Which excitation classes a density-matrix bound needs: AlS₂⁻, (12e, 10o)

The model geometry is linear, with these bond lengths in Å: each Al–S 2.05. H is the Coulomb Hamiltonian of 12 electrons in the 10 natural orbitals of a ¹Ag CASSCF/cc-pVDZ solution, with 17 inner orbitals (6 ag, 1 b₂g, 1 b₃g, 5 b₁u, 2 b₂u, 2 b₃u) kept full. This finite model is defined by its integrals in double precision, and its lower bounds say nothing about the continuum.

Orbitals (D2h labels; main atomic weights; outer means beyond the valence shells):
1 (b₂u), 2 (b₃u): π(Al–S); S 3p 74%, Al 3p 26%
3 (b₂g), 4 (b₃g): nonbonding π; S 3p 98%
5 (ag): σ(Al–S); S 3p 65%, Al 3s 32%
6 (b₁u): σ(Al–S); S 3p 82%, Al 3p 15%
7 (ag): σ*(Al–S); Al 3s 53%, S 3p 34%
8 (b₂u), 9 (b₃u): π*(Al–S); Al 3p 70%, S 3p 25%
10 (b₁u): partly outer σ

The determinant Φ with occupations |2222220000⟩ lies at −1037.1332 hartree. E is H's lowest singlet eigenvalue, in millihartree (mEh) from there, and −E will be called the correlation energy. If operators are sorted by whether each index is filled or empty in Φ, which classes tighten the lower bound?

Energy bounds are rounded outwards (lower ones down, upper ones up). The gaps and percentages that follow come from the printed numbers.

⟨H⟩ is linear in the one- and two-electron density matrices (the moments), so its minimum under conditions that every state obeys is a lower bound, here certified in interval arithmetic. The minimizing moments are called the optimum. With annihilators a, occupations n = a†a and their total N, ⟨B†B⟩ ≥ 0 for any linear combination B of monomials aa (D), a†a† (Q) or a†a (G). For aaa (T1) or a†aa (T2), the three-electron terms cancel in ⟨B†B + BB†⟩ ≥ 0. The moments are spin-invariant, and obey the sum rules ⟨X(N − 12)⟩ = ⟨XS_z⟩ = 0 for X = 1 or a†a.

Full CI (1,844 ¹Ag functions) gives a state Ψ with the leading weights |2222220000⟩ 0.940, |2221211100⟩ 0.0062, |2212211010⟩ 0.0062, |2211220110⟩ 0.0051, |1222121100⟩ 0.0041, |2122121010⟩ 0.0041 and occupations 1.984, 1.984, 1.981, 1.981, 1.976, 1.969, 0.041, 0.035, 0.035, 0.014. Ψ proves E ≤ −65.642 and is numerically exact, so a lower bound's gap to that is its own slack. DQG gives E ≥ −75.44 in 0.2 s, a gap of 9.798 mEh, or 15% of the correlation energy.

Write o for an annihilator on the filled orbitals 1, 2, 3, 4, 5 and 6, and v for one on the empty 7, 8, 9 and 10. The column Φ has ⟨B†B⟩, or ⟨B†B + BB†⟩, in Φ for a monomial B on distinct spin orbitals. Moments are uncertified. Barring one class of monomials from the B of DQG gives:
class | monomials | Φ | E ≥ without it | factor on the gap
oo (D) | C(12,2) = 66 | 1 | −78.14 | ×1.28
ov (D) | 12×8 = 96 | 0 | −75.71 | ×1.03
vv (D) | C(8,2) = 28 | 0 | −78.21 | ×1.28
o†o† (Q) | C(12,2) = 66 | 0 | −84.13 | ×1.89
o†v† (Q) | 12×8 = 96 | 0 | −79.91 | ×1.46
v†v† (Q) | C(8,2) = 28 | 1 | −82.35 | ×1.71
o†o (G) | 12×12 = 144 | 0 | −411 | ×35.2
o†v (G) | 12×8 = 96 | 0 | −359 | ×29.9
v†o (G) | 8×12 = 96 | 1 | −301 | ×24.0
v†v (G) | 8×8 = 64 | 0 | −233.2 | ×17.1

Without vv, the optimum violates D, for example on orbitals 5, 6 [σ(Al–S)] and 10 [partly outer σ]. Take B₁ = a₅↓a₅↑, B₂ = a₆↓a₆↑ and B₃ = a₁₀↓a₁₀↑.
rounded mean of | Ψ | optimum
B₁†B₁ = n₅↑n₅↓ | 0.9807 | 0.9828
B₂†B₂ = n₆↑n₆↓ | 0.9735 | 0.9746
B₃†B₃ = n₁₀↑n₁₀↓ | 0.0014 | 0.0031
B₁†B₂ = a†₅↑a†₅↓a₆↓a₆↑ | 0.0037 | 0.0091
B₁†B₃ = a†₅↑a†₅↓a₁₀↓a₁₀↑ | −0.0209 | −0.0510
B₂†B₃ = a†₆↑a†₆↓a₁₀↓a₁₀↑ | −0.0271 | −0.0564
For B = B₁ + B₂ + 13B₃, the last column gives ⟨B†B⟩ = 0.9828 + 0.9746 + 169×0.0031 + 2×0.0091 − 26×0.0510 − 26×0.0564 = −0.2929, against 0.9502 in Ψ.

Without o†o†, the optimum violates Q, for example on orbitals 2 [π(Al–S)], 3 [nonbonding π] and 9 [π*(Al–S)]. Take B₁ = a†₉↑a†₉↓, B₂ = a†₂↑a†₂↓ and B₃ = a†₃↑a†₃↓.
rounded mean of | Ψ | optimum
B₁†B₁ = (1−n₉↑)(1−n₉↓) = 1 − n₉↑ − n₉↓ + n₉↑n₉↓ | 0.971 | 0.965
B₂†B₂ = (1−n₂↑)(1−n₂↓) = 1 − n₂↑ − n₂↓ + n₂↑n₂↓ | 0.003 | 0.003
B₃†B₃ = (1−n₃↑)(1−n₃↓) = 1 − n₃↑ − n₃↓ + n₃↑n₃↓ | 0.003 | 0.001
B₁†B₂ = a₉↓a₉↑a†₂↑a†₂↓ = a†₂↑a†₂↓a₉↓a₉↑ | −0.045 | −0.079
B₁†B₃ = a₉↓a₉↑a†₃↑a†₃↓ = a†₃↑a†₃↓a₉↓a₉↑ | −0.047 | −0.079
B₂†B₃ = a₂↓a₂↑a†₃↑a†₃↓ = a†₃↑a†₃↓a₂↓a₂↑ | 0.002 | −0.007
For B = B₁ + 4B₂ + 4B₃, the last column gives ⟨B†B⟩ = 0.965 + 16×0.003 + 16×0.001 − 8×0.079 − 8×0.079 − 32×0.007 = −0.459, against 0.395 in Ψ.

Without o†o, the optimum violates G, for example on orbitals 3, 4 [nonbonding π]. For B = a†₄↑a₃↑, B†B = n₃↑(1−n₄↑) = n₃↑ − n₃↑n₄↑ has the mean 0.008 in Ψ, but −0.324 in that optimum.

Now add one three-index class to DQG. An eigenvalue is the least value of a condition's mean square over B with coefficients of norm 1, here at the DQG optimum (– if above −10⁻⁵).
class | monomials | Φ | eigenvalue | E ≥ | gap closed
ooo (T1) | C(12,3) = 220 | 1 | – | −75.44 | 0%
oov (T1) | C(12,2)×8 = 528 | 0 | −0.0030 | −74.53 | 9.3%
ovv (T1) | 12×C(8,2) = 336 | 0 | −0.0035 | −74.62 | 8.4%
vvv (T1) | C(8,3) = 56 | 1 | – | −75.44 | 0%
o†oo (T2) | 12×C(12,2) = 792 | 0 | −0.0024 | −75.34 | 1.0%
o†ov (T2) | 12×12×8 = 1152 | 0 | −0.0042 | −73.65 | 18%
o†vv (T2) | 12×C(8,2) = 336 | 1 | – | −75.44 | 0%
v†oo (T2) | 8×C(12,2) = 528 | 1 | – | −75.44 | 0%
v†ov (T2) | 8×12×8 = 768 | 0 | −0.0024 | −74.86 | 5.9%
v†vv (T2) | 8×C(8,2) = 224 | 0 | – | −75.44 | 0%

Within o†ov, the DQG optimum violates T2, for example on orbitals 5, 6 [σ(Al–S)], 7 [σ*(Al–S)] and 10 [partly outer σ]. Take B₁ = a†₅↓a₁₀↑a₆↑ and B₂ = a†₅↓a₇↑a₅↑ (braces are anticommutators).
rounded mean of | Ψ | DQG
{B₁†, B₁} = (1−n₅↓)n₆↑n₁₀↑ + n₅↓(1−n₆↑)(1−n₁₀↑) = n₅↓ − n₅↓n₆↑ − n₅↓n₁₀↑ + n₆↑n₁₀↑ | 0.0107 | 0.0104
{B₂†, B₂} = n₅↑(1−n₅↓)n₇↑ + (1−n₅↑)n₅↓(1−n₇↑) | 0.0031 | 0.0001
{B₁†, B₂} = [(1−n₅↓) + n₅↓]a†₆↑a†₁₀↑a₇↑a₅↑ = a†₆↑a†₁₀↑a₇↑a₅↑ | −0.0042 | −0.0044
In the last column the cross term's size exceeds the Cauchy–Schwarz limit √(0.0104×0.0001) = 0.0010. For B = B₁ + 2B₂, ⟨B†B + BB†⟩ = 0.0104 + 4×0.0001 − 4×0.0044 = −0.0068, against 0.0063 in Ψ. Alone, this 2×2 block gives E ≥ −75.38, closing 0.6% of the gap.

Two classes in the same B also bring their cross terms. The best six of the 21 pairs within T1 or T2:
pair | their separate shares | E ≥ | gap closed
o†ov with v†vv | 18% and 0% | −71.25 | 43%
o†ov with v†oo | 18% and 0% | −71.48 | 40%
o†oo with v†ov | 1.0% and 5.9% | −72.03 | 35%
o†ov with v†ov | 18% and 5.9% | −72.47 | 30%
ooo with ovv | 0% and 8.4% | −73.02 | 25%
o†oo with o†ov | 1.0% and 18% | −73.14 | 23%

Across o†ov and v†vv, the DQG optimum violates T2, for example on orbitals 2 [π(Al–S)], 3 [nonbonding π], 6 [σ(Al–S)], 7 [σ*(Al–S)], 9 [π*(Al–S)] and 10 [partly outer σ]. Take B₁ = a†₉↓a₁₀↑a₇↑, B₂ = a†₃↓a₁₀↑a₆↑ and B₃ = a†₂↓a₇↑a₆↑.
rounded mean of | Ψ | DQG
{B₁†, B₁} = n₇↑(1−n₉↓)n₁₀↑ + (1−n₇↑)n₉↓(1−n₁₀↑) = n₉↓ − n₇↑n₉↓ + n₇↑n₁₀↑ − n₉↓n₁₀↑ | 0.0127 | 0.0124
{B₂†, B₂} = (1−n₃↓)n₆↑n₁₀↑ + n₃↓(1−n₆↑)(1−n₁₀↑) | 0.0095 | 0.0086
{B₃†, B₃} = (1−n₂↓)n₆↑n₇↑ + n₂↓(1−n₆↑)(1−n₇↑) | 0.0055 | 0.0058
{B₁†, B₂} = [n₁₀↑ + (1−n₁₀↑)]a†₃↓a†₇↑a₉↓a₆↑ = a†₃↓a†₇↑a₉↓a₆↑ | 0.0073 | 0.0090
{B₁†, B₃} = −[n₇↑ + (1−n₇↑)]a†₂↓a†₁₀↑a₉↓a₆↑ = −a†₂↓a†₁₀↑a₉↓a₆↑ | −0.0040 | −0.0052
{B₂†, B₃} = −[n₆↑ + (1−n₆↑)]a†₂↓a†₁₀↑a₇↑a₃↓ = −a†₂↓a†₁₀↑a₇↑a₃↓ | 0.0008 | 0.0014
For B = B₁ − B₂ + B₃, the last column gives ⟨B†B + BB†⟩ = 0.0124 + 0.0086 + 0.0058 − 2×0.0090 − 2×0.0052 − 2×0.0014 = −0.0044, against 0.0035 in Ψ. Alone, this 3×3 block gives E ≥ −75.36, closing 0.8% of the gap.

Across o†ov and v†oo, the DQG optimum violates T2, for example on orbitals 1 [π(Al–S)], 5 [σ(Al–S)], 7 [σ*(Al–S)] and 8 [π*(Al–S)]. Take B₁ = a†₈↓a₅↑a₁↑ and B₂ = a†₅↓a₇↑a₅↑.
rounded mean of | Ψ | DQG
{B₁†, B₁} = n₁↑n₅↑(1−n₈↓) + (1−n₁↑)(1−n₅↑)n₈↓ = n₈↓ + n₁↑n₅↑ − n₁↑n₈↓ − n₅↑n₈↓ | 0.9689 | 0.9707
{B₂†, B₂} = n₅↑(1−n₅↓)n₇↑ + (1−n₅↑)n₅↓(1−n₇↑) | 0.0031 | 0.0001
{B₁†, B₂} = [n₅↑ + (1−n₅↑)]a†₁↑a†₅↓a₈↓a₇↑ = a†₁↑a†₅↓a₈↓a₇↑ | −0.0154 | −0.0273
In the last column the cross term's size exceeds the Cauchy–Schwarz limit √(0.9707×0.0001) = 0.0099. For B = B₁ + 23B₂, ⟨B†B + BB†⟩ = 0.9707 + 529×0.0001 − 46×0.0273 = −0.2322, against 1.9004 in Ψ. Alone, this 2×2 block gains next to nothing.

From the best pair, classes are added according to the eigenvalue that they expose at the last optimum.
added | eigenvalue | spin-adapted operators | E ≥ | gap over −E | DQG gap closed | seconds
o†ov, v†vv | −0.0047 | 520 | −71.25 | 8.5% | 43% | 0.5
v†oo | −0.0062 | 724 | −68.53 | 4.4% | 71% | 0.6
v†ov | −0.0011 | 1012 | −67.66 | 3.1% | 79% | 1.1
o†oo | −0.00077 | 1318 | −66.565 | 1.4% | 91% | 2.0
o†vv | −0.00029 | 1450 | −66.082 | 0.67% | 96% | 2.5
ooo, oov, ovv, vvv | not calculated | 1900 | −66.082 | 0.67% | 96% | 2.7

With 27% of the operators, o†ov and v†vv bring 45% of what all of T1 and T2 bring.